H at 2 bohr from a hard wall: finding a lower bound with a short, complete proof

An electron is kept in z > 0 by a hard wall, and is at distance b from a nucleus B of charge 1, fixed on the z axis at z = 2. Its distance from B's mirror image A is a. E is the ground-state energy. In atomic units
  H = −∇²/2 + V, with V = −1/b.
A large variational calculation gives a computed E, which guides the searches but is not used in the proofs. The task is to prove a lower bound without a basis set, and to find an upper bound.

Use the prolate spheroidal coordinates λ = (a + b)/4 and μ = (a − b)/4, and let p = λ² − μ², so that λ ≥ 1, 0 ≤ μ ≤ 1 and V = −λ/(2p) − μ/(2p). The lowest state is unique and has no nodes, so it is a function of λ and μ. With Δ = ∇²,
  |∇λ|² = (λ² − 1)/(4p), |∇μ|² = (1 − μ²)/(4p), ∇λ·∇μ = 0, Δλ = λ/(2p), Δμ = −μ/(2p).

The local energy of φ = exp(−S) is
  W = Hφ/φ = V + ΔS/2 − |∇S|²/2.
For any state ψ of this form, integration by parts gives ⟨ψ|H − W|ψ⟩ = ∫|∇ψ − ψ∇φ/φ|²/2 ≥ 0, so E ≥ inf W (Barta's inequality). Here S must be finite inside the region. It may have cusps, but no kink across a surface, which would add a delta function to W. To be checked by hand, the proof must be short, so allow at most 20 terms in the numerator of W minus a constant, as one fraction in λ and μ. Limits are for ε → 0⁺. Proved bounds are rounded outwards, the window comes from the printed bounds, and its percentage is rounded up.

A beam search adds simple terms to S one at a time, within that limit, with constants sized from the variational calculation. At each step it keeps up to three forms of S, judged by their gap to the computed E and the length of the numerator, and in all it tries about 55. The steps below retrace the start of the winning form, and show in hindsight that all but the last fall short of the final bound. Each new term is compared with others that are picked afterwards, from those that do clearly worse, or from the best few of those that are too long for the search.

Start with S = αλ + βμ + γ ln(λμ), for which
  W = −γ(λ² − 1)/(8λ²p) − γ(1 − μ²)/(8μ²p) + (α − 2)λ/(4p) − (β + 2)μ/(4p) − (γ/λ + α)²(λ² − 1)/(8p) − (1 − μ²)(γ/μ + β)²/(8p).
A search over simple configurations finds a few that bound inf W from above.
  At λ = 1, μ = ε (at the wall, between A and B, 2.0 from B), ε²W tends to C₁ = −γ²/8 − γ/8, which must not be negative.
  At λ = 1 + ε, μ = 1 (at B), εW tends to C₂ = α/8 − β/8 − 1/2, which must not be negative.
  At λ = 1/ε + 1, μ = 1 (far away, on the axis), W tends to W₁ = −α²/8.
  At λ = 1, μ = 0.5 (between A and B, 1.0 from B), W is W₂ = −β²/8 − βγ/2 − γ²/2 + α/3 − β/6 − γ/2 − 1.
So inf W ≤ 3W₁/5 + 2W₂/5 + 5C₁/3 + 5C₂/4 = −3α²/40 − β²/20 − βγ/5 − 49γ²/120 + 139α/480 − 107β/480 − 49γ/120 − 41/40, which is concave. Whatever the coefficients, that is at most −0.495.

Some candidates for a term δf, with all the coefficients optimized (computed):
  f | terms in the numerator | best δ | inf W
  μ³ | 12 | no gain (meaning under about 1% of what is left to gain)
  ln(λ) | 9 | 0.35 | −0.487
  ln(1 + λ) | 14 | 1.1 | −0.490
  μ²/(0.3 + μ²) | 33 | no gain
The winning form has f = ln(λ), for which Δf = (1/λ² + 1)/(4p), so that S = αλ + βμ + γ ln(λμ) + δ ln(λ) and
  W = −(γ + δ)(λ² − 1)/(8λ²p) − γ(1 − μ²)/(8μ²p) + δ/(4p) + (α − 2)λ/(4p) − (β + 2)μ/(4p) − (γ/λ + δ/λ + α)²(λ² − 1)/(8p) − (1 − μ²)(γ/μ + β)²/(8p).
A search over simple configurations finds a few that bound inf W from above.
  At λ = 1, μ = 1 − ε (at B), εW tends to C₁ = α/8 − β/8 + δ/8 − 1/2, which must not be negative.
  At λ = 1.5, μ = 1 (on the axis, 1.0 from B), W is W₁ = −α²/8 − αγ/6 − αδ/6 − γ²/18 − γδ/9 − δ²/18 + 3α/10 − β/5 − γ/18 + 13δ/90 − 1.
  At λ = 1, μ = 0.5 (between A and B, 1.0 from B), W is W₂ = −β²/8 − βγ/2 − γ²/2 + α/3 − β/6 − γ/2 + δ/3 − 1.
So inf W ≤ 25W₁/36 + 11W₂/36 + C₁/9 = −25α²/288 − 25αγ/216 − 25αδ/216 − 11β²/288 − 11βγ/72 − 31γ²/162 − 25γδ/324 − 25δ²/648 + 35α/108 − 11β/54 − 31γ/162 + 35δ/162 − 19/18 = −13/27 − (15α + 10γ + 10δ − 28)²/2592 − 11(3β + 6γ + 8)²/2592. Whatever the coefficients, that is at most −0.481.

Some candidates for a term ηf, with all the coefficients optimized (computed):
  f | terms in the numerator | best η | inf W
  ln(1.5 − μ) | 19 | 0.19 | −0.4730
  μ²/(0.5 + μ²) | 33 | 0.42 | −0.4657
  μ⁴ | 14 | −0.049 | −0.4725
  μ² | 11 | −0.30 | −0.4660
  1/(1.5 − μ) | 29 | −0.055 | −0.4754
Another candidate within the limit, ln(2 + μ), does better at this step. But the winning form has f = μ², for which Δf = (1 − 3μ²)/(2p), so that S = αλ + βμ + γ ln(λμ) + δ ln(λ) + ημ².
The winning form has one more term, μ³, which raises inf W to about −0.46165 (computed). But no short proof is found beyond this step, so stop here.
This step's optimum has α ≈ 1.92, β ≈ −0.673, γ ≈ −0.843, δ ≈ 0.833 and η ≈ −0.296. To leave room to round the coefficients, aim for E ≥ −0.4665. No short proof of that is found, nor of E ≥ −0.468, so settle for E ≥ −0.47. The best bound proved along the way is E ≥ −0.468, with S = 23λ/12 − 41μ/60 − 5 ln(λμ)/6 + 5 ln(λ)/6 − 3μ²/10, but its proof is not short enough to check by hand.

Round the coefficients to fractions one at a time, optimizing the rest again. Repeat with larger denominators, and keep the shortest proof found. With S = 23λ/12 − 7μ/12 − 7 ln(λμ)/8 + 7 ln(λ)/8 − μ²/3,
  ∂S/∂λ = 23/12
  ∂S/∂μ = −7/(8μ) − 7/12 − 2μ/3
  ΔS = (21/μ² + 5 + 92λ + 28μ + 48μ²)/(96p)
Multiply W + 0.47 by D = 115200μ²(λ² − μ²), which is positive, one part at a time:
  D(V + 0.47) = −57600λμ² − 57600μ³ + 54144λ²μ² − 54144μ⁴
  DΔS/2 = 12600 + 3000μ² + 55200λμ² + 16800μ³ + 28800μ⁴
  D|∇S|²/2 = 52900μ²(λ² − 1) + 25(1 − μ²)(21 + 14μ + 16μ²)²
    = 11025 + 14700μ − 42225μ² − 3500μ³ + 52900λ²μ² − 15300μ⁴ − 11200μ⁵ − 6400μ⁶
  N = D(W + 0.47) = 1575 − 14700μ + 45225μ² − 2400λμ² − 37300μ³ + 1244λ²μ² − 10044μ⁴ + 11200μ⁵ + 6400μ⁶
Put λ = 1 + v, with 0 ≤ μ ≤ 1 and v ≥ 0. Then
  N = 1575 − 14700μ + 44069μ² − 37300μ³ + 88μ²v − 10044μ⁴ + 1244μ²v² + 11200μ⁵ + 6400μ⁶
    = N₁ + 88μ²v + 1244μ²v²
  N₁ = 1575 − 14700μ + 44069μ² − 37300μ³ − 10044μ⁴ + 11200μ⁵ + 6400μ⁶
    Its terms come closest to cancelling near μ = 0.84, so try simple squares, including some that are small there, and choose among them by linear programming:
    = 44(5 − 26μ + 24μ²)² + 2μ(30 + 7μ)(4 − 21μ + 20μ²)² + 410(1 − 5μ + 4μ²)² + (1 − μ)²(60 + 13μ² + 330μ³ + 685μ⁴) + 5 + 18μ² + 115μ⁶
In the final forms, every term is a product of squares and of factors that are nonnegative in the allowed ranges, so W ≥ −0.47 everywhere, and E ≥ −0.47.

For an upper bound, try ψ = P exp(−S), with S = αλ and P equal to (λμ) times a polynomial. With the parameters optimized (computed), a constant polynomial gives −0.42776.
For one more term in it, 10 candidates are tried. The best, and a few of those that do clearly worse, would give:
  μ³: −0.45848
  μ: −0.45563
  μ²: −0.45917
Keep μ².
The other nine are tried for the next term, and are listed in the same way:
  μ⁴: −0.45927
  λμ²: −0.45917
  λ³: −0.46027
Keep λ³.

Take S = 11λ/4 and P = λμ(19 + 20μ² + λ³). By the variational principle E ≤ ⟨WP² + |∇P|²/2⟩/⟨P²⟩, where ⟨X⟩ is the mean of X with weight exp(−2S). Here
  W = V + ΔS/2 − |∇S|²/2 = (121 + 24λ − 64μ − 121λ²)/(128p)
  P² = 361λ²μ² + 760λ²μ⁴ + 38λ⁵μ² + 400λ²μ⁶ + 40λ⁵μ⁴ + λ⁸μ²
  |∇P|²/2 = (361λ² − 361μ² + 2280λ²μ² − 760μ⁴ + 38λ⁵ − 152λ³μ² + 2080λ²μ⁴ − 400μ⁶ + 234λ⁵μ² − 160λ³μ⁴ + λ⁸ − 16λ⁶μ² − 3200λ²μ⁶ + 40λ⁵μ⁴ + 15λ⁸μ²)/(8p)
The volume element is proportional to λ² − μ², with μ from 0 to 1 and λ from 1 to ∞. Every integrand is then a polynomial times exp(−kλ), and the integrals Aₙ of λⁿ exp(−kλ) obey Aₙ = A₀ + nAₙ₋₁/k.
With the exact means, ⟨P²⟩ ≈ 490.392 and ⟨WP² + |∇P|²/2⟩ ≈ −225.646, which proves E ≤ −0.46013.

Together, −0.47 ≤ E ≤ −0.46013, a window of 0.00987. The continuum starts at 0, so the state is bound, and the window is at most 2.2% of its binding energy.